Weighted cluster bounds for the Hubbard model with exchange on a two-dimensional net with triangles and two sites per cell at n = 1

Spin-½ electrons move on an infinite two-dimensional lattice with sites A and B in each cell. Each cell's bonds, with the far end's cell offset in brackets, are of three types:
  α: A–B
  β: A–A(1,0), B–B(1,1)
  γ: B–A(1,0), A–B(1,1)
Each site has five bonds.

  H = Σ_bonds [−t T_ij + J S_i·S_j] + Σ_sites U d_i,

with T_ij = Σ_σ (c†_iσ c_jσ + h.c.), n_i = n_i↑ + n_i↓, d_i = n_i↑ n_i↓ and S_i the spin at i. Here t = 1, J = −1 and U = 2. There is n = 1 electron per site, and e is the ground-state energy per site. How well do clusters of 2 to 8 sites bound e from below?

Bounds are rounded outwards (lower ones down, upper ones up), and levels are rounded down unless marked “about”. Unless stated otherwise, gaps and percentages come from the printed numbers.

Single bonds. Sharing each site's terms equally among its bonds writes H as a sum of two-site operators h.
  α, 1 per cell: h = −T_12 − S_1·S_2 + 0.4(d_1 + d_2). With N = 0 to 4 electrons the lowest levels are 0, −1, −1.4327, −0.6 and 0.8.
  β, 2 per cell: the same h as α.
  γ, 2 per cell: the same h as α.
The minima add, so e ≥ [−1.4327 + 2 × (−1.4327) + 2 × (−1.4327)]/2 ≥ −3.5818.

Upper bounds come from trial states. Uncorrelated sites, filled at random so as to minimize just the on-site terms, have energy 0. A Hartree–Fock state (local spins up to 0.05, a net spin of 0.05 per site) gives e ≤ −1.2580. Separate strips holding 4/5 of the bonds, in matrix-product states of bond dimension 50, give e ≤ −1.0755. A gap is the distance from a lower bound to −1.2580, relative to the energy 1.2580 gained over the uncorrelated sites.

Anderson's clusters. Averaging a ground state over the lattice's symmetries keeps its energy and gives equivalent terms equal means. All sites are equivalent. So if a cluster operator h has the same total coefficient, for each type of term, as one cell of H − μ Σ n_i, then 2e − 2μ = ⟨h⟩, which is at least the lowest level λ of h over all sectors of particle number and Sᶻ. Each bound has its own best μ, and a cluster's means refer to a mixture of the lowest states of h with the right density. The table gives the lower bound on e when each total is shared equally, and when the shares are optimized. Sites are named by position, so B10 is site B of cell (1,0).
row | sites | shape | bonds | largest sector | equal weights | optimized | gap | seconds
(a) | A00 B00 A10 | triangle | 1α 1β 1γ | 9 | −2.1324 | −2.0416 | 62% | 0.1
(b) | A00 B00 A10 B11 | two triangles | 1α 2β 2γ | 36 | −1.7666 | −1.6999 | 35% | 0.1
(c) | A00 B00 A10 B11 A21 | two triangles, one dangling site | 1α 2β 3γ | 100 | −1.8774 | −1.6656 | 32% | 0.4
(d) | A00 A11 B11 A21 B22 | two triangles, one dangling site | 1α 2β 3γ | 100 | −1.8175 | −1.6572 | 32% | 0.4
(e) | A00 B00 A10 B11 A21 B21 | two triangles, two 5-rings | 2α 2β 4γ | 400 | −1.9929 | −1.6510 | 31% | 0.8
(f) | A00 B00 A10 B10 A20 B21 | three triangles | 2α 3β 3γ | 400 | −1.7494 | −1.5865 | 26% | 3
(g) | A00 B00 A10 B10 B11 A21 B21 | three triangles, two 5-rings | 3α 3β 4γ | 1225 | −1.8246 | −1.6208 | 29% | 5
(h) | A00 B00 B01 A11 B11 A21 B22 | three triangles, one dangling site | 2α 3β 4γ | 1225 | −1.7691 | −1.5686 | 25% | 5
(i) | A00 B00 A10 B10 A11 B11 A21 B21 | four triangles, two 5-rings | 4α 4β 4γ | 4900 | −1.7417 | −1.5983 | 27% | 11
(j) | A00 B00 A01 B01 A11 B11 A21 B22 | four triangles | 3α 4β 4γ | 4900 | −1.6879 | −1.5261 | 21% | 14
With equal weights (c), (d), (e), (g) and (h) each lose to some smaller cluster. Optimized, (c) with 5 sites beats every equal-weight row. At equal size, optimized (h) beats (g) and (j) beats (i) despite having fewer bonds.

Number the sites as listed, from 1. Row (a) has bonds α 12, β 13, γ 23. Its optimized weights, at μ = 2.49, round to
  h = −T_12 − 2 T_13 − 2 T_23 − S_1·S_2 − 2 S_1·S_3 − 2 S_2·S_3 + 0.09 d_1 + 0.09 d_2 + 3.82 d_3 − 0.77 n_1 − 0.77 n_2 − 3.44 n_3.
With 0, 1, 2, … electrons the lowest levels are about 0.00, −5.55, −9.068, −9.063, −9.060, −8.32, −5.96. The proved minimum gives e ≥ [−9.0681 + 2.49 × 2]/2 ≥ −2.0441. A separate certificate, not shown, has less rounded coefficients, and its own minimum over all particle numbers gives −2.0416.

Row (d) has bonds α 23, β 24 35, γ 13 25 34. Its optimized weights, at μ = 1.69, round to
  h = −T_23 − 0.9 T_24 − 1.1 T_35 − 0.33 T_13 − 0.76 T_25 − 0.91 T_34 − S_2·S_3 − 0.85 S_2·S_4 − 1.15 S_3·S_5 − 0.65 S_1·S_3 − 0.52 S_2·S_5 − 0.83 S_3·S_4 + 0.1 d_1 + 0.95 d_2 + 1.62 d_3 + 0.67 d_4 + 0.66 d_5 − 0.05 n_1 − 0.99 n_2 − 1.34 n_3 − 0.49 n_4 − 0.51 n_5.
The levels are about 0.00, −3.38, −5.96, −6.38, −6.698, −6.695, −6.690, −6.48, −5.72, −4.45, −2.76. The proved minimum gives e ≥ [−6.6979 + 1.69 × 2]/2 ≥ −1.6590. A separate certificate with less rounded coefficients gives −1.6572.

Row (e) has bonds α 12 56, β 13 24, γ 14 23 36 45. Its optimized weights, at μ = 1.59, round to
  h = −0.96 T_12 − 0.04 T_56 − 2(T_13 + T_24)/2 − 1.67(T_14 + T_23)/2 − 0.33(T_36 + T_45)/2 − 0.93 S_1·S_2 − 0.07 S_5·S_6 − 2(S_1·S_3 + S_2·S_4)/2 − 1.26(S_1·S_4 + S_2·S_3)/2 − 0.74(S_3·S_6 + S_4·S_5)/2 + 2.08(d_1 + d_2)/2 + 1.83(d_3 + d_4)/2 + 0.09(d_5 + d_6)/2 − 2(n_1 + n_2)/2 − 1.15(n_3 + n_4)/2 − 0.03(n_5 + n_6)/2.
The levels are about 0.00, −3.23, −5.77, −6.25, −6.40, −6.480, −6.482, −6.479, −6.42, −6.13, −5.26, −4.02, −2.36. The proved minimum gives e ≥ [−6.4825 + 1.59 × 2]/2 ≥ −1.6513. A separate certificate with less rounded coefficients gives −1.6510.

Row (h) has bonds α 12 45, β 25 46 57, γ 15 34 47 56. In its certificate, at μ = 1.42, h is the sum over rows of the coefficient times the average of the operators.
operators | equal share | mean at equal shares (uncertified) | optimized coefficient, rounded
T_ij on α bonds, total −1:
  T_12 | 1/2 | 1.61 | −0.06
  T_45 | 1/2 | 0.62 | −0.94
T_ij on β bonds, total −2:
  T_25 | 1/3 | 1.00 | −0.63
  T_46 | 1/3 | 1.01 | −0.48
  T_57 | 1/3 | 1.06 | −0.89
T_ij on γ bonds, total −2:
  T_15 | 1/4 | 0.81 | −0.54
  T_34 | 1/4 | 1.31 | −0.15
  T_47 | 1/4 | 0.72 | −0.47
  T_56 | 1/4 | 0.68 | −0.84
d_i, total 4:
  d_1 | 1/7 | 0.15 | 0.1
  d_2 | 1/7 | 0.16 | 0.15
  d_3 | 1/7 | 0.48 | −0.01
  d_4 | 1/7 | 0.23 | 0.85
  d_5 | 1/7 | 0.18 | 2.46
  d_6 | 1/7 | 0.17 | 0.22
  d_7 | 1/7 | 0.26 | 0.23
S_i·S_j on α bonds, total −1:
  S_1·S_2 | 1/2 | −0.26 | 0.01
  S_4·S_5 | 1/2 | −0.03 | −1.01
S_i·S_j on β bonds, total −2:
  S_2·S_5 | 1/3 | −0.09 | −0.94
  S_4·S_6 | 1/3 | −0.07 | −0.32
  S_5·S_7 | 1/3 | −0.09 | −0.74
S_i·S_j on γ bonds, total −2:
  S_1·S_5 | 1/4 | −0.06 | −0.83
  S_3·S_4 | 1/4 | −0.17 | −0.14
  S_4·S_7 | 1/4 | −0.03 | −0.31
  S_5·S_6 | 1/4 | −0.03 | −0.72
n_i, total −2.84:
  n_1 | 1/7 | 0.82 | −0.05
  n_2 | 1/7 | 0.83 | −0.07
  n_3 | 1/7 | 1.43 | 0.02
  n_4 | 1/7 | 0.96 | −0.77
  n_5 | 1/7 | 0.86 | −1.6
  n_6 | 1/7 | 1.00 | −0.18
  n_7 | 1/7 | 1.11 | −0.19
The levels are about 0.00, −3.06, −5.12, −5.56, −5.78, −5.962, −5.980, −5.978, −5.975, −5.948, −5.81, −5.50, −4.73, −3.77, −1.68. The proved minimum gives e ≥ [−5.9802 + 1.42 × 2]/2 = −1.5701. A separate certificate with less rounded coefficients gives −1.5686. Equal weights let ⟨T_12⟩ exceed ⟨T_45⟩ by 0.99, and the optimum brings both to about 0.80.

Reweighting (h) gains 0.2005, or 39% of its gap at equal weights. By the unrounded bounds of separate runs, reweighting only T_ij gives 53% of that gain, only S_i·S_j gives 32%, only n_i gives 30% and only d_i gives 18%. Reweighting all but T_ij gives 59%, all but S_i·S_j gives 93%, all but n_i gives 62% and all but d_i gives 70%.

The gap 0.3106 of (h) splits among the terms of H by the difference of their uncertified means:
term | coefficient per site | mean in the bound | in the best trial state | part of the gap
T_ij on α bonds | −0.5 | 0.804 | 0.783 | 0.011
T_ij on β bonds | −1 | 0.905 | 0.673 | 0.232
T_ij on γ bonds | −1 | 0.828 | 0.814 | 0.014
d_i | 2 | 0.217 | 0.247 | 0.060
S_i·S_j on α bonds | −0.5 | −0.052 | −0.054 | 0.001
S_i·S_j on β bonds | −1 | −0.060 | −0.040 | −0.020
S_i·S_j on γ bonds | −1 | −0.047 | −0.060 | 0.013

Result: −1.5261 ≤ e ≤ −1.2580, a gap of 21%. The lower bound comes from row (j), by a separate certificate that is not shown.